Two electrons on a ring with a lattice of four wells

Two electrons (ħ = m = 1) move in the continuum on a ring of circumference 12, with −6 ≤ x ≤ 6, in the potential v(x) = −0.5 cos(πx/1.5). They have the softened Coulomb repulsion w(r) = 1/√(r² + 0.25) along the chord r = (12/π)|sin(πΔx/12)|. E is the lowest singlet without flux. What does a flux Φ of half a quantum do?

Bounds, including those on w and one-electron levels, are rounded outwards (lower ones down, upper ones up). Gaps come from the printed numbers.

The lowest one-electron levels are:
Φ | orbital | free wavenumber | energy to first order in v | certified at least
0 | 1 | 0 | 0 + 0 | −0.056
0 | 2, 3 | ±(1/6)π | 0.137 + 0 ± 0 | 0.064, 0.064
½ | 1, 2 | ±(1/12)π | 0.034 + 0 ± 0 | −0.025, −0.025
Dropping w gives E ≥ −2 × 0.056 = −0.112, and w ≥ w(12/π) ≥ 0.259 raises that to 0.147.

A preliminary trial state gives E ≤ 0.26. Bazley's inequality w ≥ P[P(w + c)⁻¹P]⁻¹P − c holds for any projection P and shift c > 0. If P keeps the orbital products with energy under the cutoff 0.26 + c, all others stay at or above 0.26, and a finite matrix gives the bound. For the orbitals (1,1) alone, ⟨w⟩ ≈ 0.574 would become 1/0.8549 − 0.7 ≈ 0.470 at c = 0.7. The cutoff 0.96 keeps 13 singlets and gives 0.256.

Rayleigh–Ritz gives upper bounds, and gaps are relative to w's effect, 0.369.
c | cutoff | states | lower | upper | gap | time
0.7 | 0.96 | 13 | 0.25655 | 0.25755 | 0.27% | 50 ms
3 | 3.26 | 38 | 0.256839 | 0.256881 | 0.011% | 50 ms
10 | 10.26 | 127 | 0.2568536 | 0.2568564 | 0.00076% | 80 ms
So 0.2568536 ≤ E ≤ 0.2568564.

The same method encloses the other states.
state | bound without w | main orbitals and weight | lower | upper | minus E
lowest triplet at Φ = 0 | 0.008 | degenerate | 0.3186292 | 0.3186318 | [0.0617728, 0.0617782]
lowest singlet at Φ = ½ | −0.050 | degenerate | 0.3152289 | 0.3152314 | [0.0583725, 0.0583778]
lowest triplet at Φ = ½ | −0.050 | degenerate | 0.2605724 | 0.2605751 | [0.0037160, 0.0037215]
The flux raises the ground state by between 0.0037160 and 0.0037215. The ground state is a singlet at Φ = 0 and a triplet at Φ = ½.

Other repulsions give:
w | ground state at Φ = 0 | at Φ = ½ | shift
0.1/√(r² + 0.25) | singlet [−0.05925, −0.05924] | triplet [−0.01765, −0.01764] | [0.04159, 0.04161]
0.25/√(r² + 0.25) | singlet [0.00557, 0.00558] | triplet [0.03011, 0.03012] | [0.02453, 0.02455]
0.5/√(r² + 0.25) | singlet [0.09652, 0.09653] | triplet [0.10829, 0.10830] | [0.01176, 0.01178]
1.5/√(r² + 0.25) | singlet [0.40752, 0.40753] | triplet [0.40898, 0.40899] | [0.00145, 0.00147]